A ±J spin glass on the three-leg ladder, repeating every 18 sites

The infinite three-leg ladder consists of the integer points (x, y) with y = 0, 2 (type A) or 1 (type B), with metric R² = x² + y². Spins σ = ±1 have H = −Σ J σσ′, with bonds on the pairs at R² = 1. The couplings have period (6,0). A cell's sites are a (0,0), b (1,0), c (2,0), d (3,0), e (4,0), f (5,0), g (0,1), h (1,1), i (2,1), j (3,1), k (4,1), l (5,1), m (0,2), n (1,2), o (2,2), p (3,2), q (4,2), r (5,2). Two letters name a bond, which may cross into the next cell. Unless listed, J = 1.

Sample 1: J = −1 on ab, bh, ek, kq, lr, mn, pq.
Sample 2: J = −1 on af, bh, de, dj, ef, gl, hn, ij, jp, kq, lr, mn, mr, op, pq.
Sample 3: J = −1 on ab, af, bc, fl, gl, gm, hn, io, kl, kq, mn.
Sample 4: J = −1 on ab, ag, bh, ci, de, gl, mr, qr.

Bound each sample's ground-state energy per cell, E₀, over all configurations of the infinite lattice.

Per cell, E = −S + 2W, where S is the sum of the strengths |J|, and W is that sum over the broken (positive) terms. A loop with a negative product of J is frustrated: it must break a bond. If such loops are weighted so that those through each term add to at most its strength, their total weight is at most W. Those tried here repeat no letter, and loops must close in the infinite lattice.

Sample 1 has S = 30. Its shortest candidates have 4 terms (bcih, dekj, eflk, ghnm, glrm), and the best weights give W ≥ 3.
The certificate puts weight 1 on bcih, dekj, ghnm. So E₀ ≥ −30 + 2·3 = −24.
Setting σ = +1 only on b, m, q, r breaks bc, ek, gm, so W = 3 and E₀ = −24. A ground state can break terms with spare strength only at zero density, and here these are ab, af, ag, cd, ef, fl, gl, ij, io, jp, kl, kq, lr, mr, no, op, pq, qr.

Sample 2 has S = 30. Its shortest candidates have 4 terms (abhg, bcih, eflk, glrm, hion, ijpo, jkqp), and the best weights give W ≥ 5.
The certificate puts weight 1 on abhg, eflk, glrm, hion, jkqp. So E₀ ≥ −30 + 2·5 = −20.
Setting σ = +1 only on e, f, j, k, l, m, p breaks bh, ef, gm, hn, jp, so W = 5 and E₀ = −20. Strength is spare on af, bc, cd, ci, de, dj, ij, mn, op, qr.

Sample 3 has S = 30. Its shortest candidates have 4 terms (abhg, aflg, bcih, ghnm, ijpo, jkqp), and the best weights give W ≥ 4.
The certificate puts weight 1 on aflg, bcih, ghnm, ijpo. So E₀ ≥ −30 + 2·4 = −22.
Setting σ = −1 only on b, l, m, n, o, p, q, r breaks af, bh, jp, mn, so W = 4 and E₀ = −22. Strength is spare on ab, cd, de, dj, ef, ek, jk, kl, kq, lr, mr, no, pq, qr.

Sample 4 has S = 30. Its shortest candidates have 4 terms (abhg, cdji, dekj, klrq), and the best weights give W ≥ 3.
The certificate puts weight 1 on abhg, cdji, klrq. So E₀ ≥ −30 + 2·3 = −24.
Setting σ = +1 only on a, b, c, d, and reversing all spins with each step of (6,0), breaks ab, dj, qr, so W = 3 and E₀ = −24. Strength is spare on af, bc, de, ef, ek, fl, gl, gm, hi, hn, io, jk, jp, mn, mr, no, op, pq.

All this took 0.1 s.